Partition function of an Ising spin glass on a 3×5 patch of the triangular lattice

Spins σ = ±1 on sites a to o have H = −ΣJσσ′ over 30 bonds.
J = 1: ag, bc, bg, bh, ch, ci, gh, gl, hn, ij, in, jo, kl, mn, no
J = −1: ab, af, cd, de, di, dj, ej, fg, fk, fl, gm, hi, hm, io, lm
Bound ln Z at kT = 1.

Bounds are rounded outwards (lower ones down, upper ones up), and the gaps between them come from the printed numbers.

As a trial state, keep only the tree af, bc, bh, cd, di, ej, fl, gh, gl, gm, ij, in, kl, no. Correlations multiply along it, with t = tanh(1) = 0.7616, so the other bonds' J⟨σσ⟩ are: ab via flgh, −t⁵; ag via fl, t³; bg via h, t²; ch via b, t²; ci via d, t²; de via ij, −t³; dj via i, t²; fg via l, t²; fk via l, t²; hi via bcd, −t⁴; hm via g, t²; hn via bcdi, t⁵; io via n, −t²; jo via in, t³; lm via g, t²; mn via ghbcdi, −t⁷. Gibbs–Bogoliubov adds (7t² + t³ − t⁴ − t⁷)/T to 15 ln 2 + 14 ln cosh(1), so ln Z ≥ 20.487. Retuning the tree's correlations gives 22.125, with ej moving most, to −0.03.

If a random tree contains each bond with probability ρ, then H is the mean of tree models with couplings J/ρ, and convexity bounds ln Z from above. With the three trees
ag, bg, cd, ch, de, dj, fg, fk, gl, gm, hm, hn, ij, no
af, bg, bh, cd, di, ej, fg, gl, hm, hn, in, io, jo, kl
ab, bc, ci, di, dj, ej, fl, gh, gm, hi, io, kl, lm, mn
equally likely, ln Z ≤ 15 ln 2 + 6 ln cosh(3) + 8 ln cosh(3/2) ≤ 31.097. Over all 2,844,577 spanning trees, ρ is the effective resistance: it runs from about 0.39 on gh to about 0.61 on de. The unrounded values give 30.929.

Any n sites can hold Σρ ≤ n − 1, and within that limit the best ρ evens out |J|/ρ. Taking the densest part each time, and then contracting it, gives the bonds among a, b, c, d, f, g, h, i, j, l, m, n, o, with Σ|J| = 26 for twelve tree bonds; then de, ej, fk, kl, with Σ|J| = 4 for two tree bonds. So ln Z ≤ 15 ln 2 + 12 ln cosh(13/6) + 2 ln cosh(2) ≤ 30.886, whatever the signs.

Splitting Z by the relative signs of some spins merges them into one, which feels the sum of their fields. Each line bounds one branch's ln Z with its own best ρ, after any constant ΣJσσ′/T among the merged spins.
h = n: field b + c + g + o; 1 + 14 ln 2 + 13 ln cosh(25/13) ≤ 26.96793
h = −n: field b + c + g − 2i − 2m − o; −1 + 14 ln 2 + 11 ln cosh(25/11) + 2 ln cosh(2) ≤ 28.84561
h = n = i: field b + 2c − d + g + j; 1 + 13 ln 2 + 11 ln cosh(2) + ln cosh(1) ≤ 25.0198
h = n = −i: field b + d + g − j + 2o; 1 + 13 ln 2 + 4 ln cosh(2) + 8 ln cosh(15/8) ≤ 24.9518
h = −n = i: field b + 2c − d + g + j − 2m − 2o; −3 + 13 ln 2 + 10 ln cosh(23/10) + 2 ln cosh(2) ≤ 24.8295
h = −n = −i: field b + d + g − j − 2m; 1 + 13 ln 2 + 6 ln cosh(13/6) + ln cosh(2) + 4 ln cosh(7/4) + ln cosh(1) ≤ 25.0355
The table sums Z over these branches and those of further splits, giving each its own retuned tree for the lower bound. The spins are picked greedily for the upper bound, in an untimed search. Gaps are relative to ln Z − 15 ln 2, which by enumeration is 12.008.
spins merged | ln Z ≥ | ln Z ≤ | gap | time
hn | 22.060 | 28.988 | 58% | 0.2 s
hni | 22.183 | 26.349 | 35% | 0.3 s
hnia | 22.217 | 25.038 | 23% | 0.5 s
hniae | 22.309 | 23.744 | 12% | 0.8 s
hniaeg | 22.314 | 23.245 | 7.8% | 1 s
hniaegj | 22.327 | 22.805 | 4.0% | 2 s
hniaegjc | 22.400 | 22.442 | 0.35% | 4 s

Of 16 rings of 3 bonds, abg, chi, dej, hin, hmn, ijo and ino are frustrated; of 18 rings of 4 bonds, abgf, abhg, bcih, cdih, deji, dioj and ghnm are frustrated. Enumeration gives the levels −20 (×4), −18 (×34), −16 (×96), −14 (×204), … and ln Z = 22.405. Bethe's choice ρ = 1 gives 23.411, which the bounds already show to be too high. At other temperatures, without branching, ln Z is bounded as follows.
T | tree ≥ | exact | reweighted ≤
4 | 11.01 | 11.36 | 12.32
2 | 13.64 | 14.14 | 17.25
1/2 | 41.49 | 41.54 | 60.70
1/4 | 81.38 | 81.39 | 120.70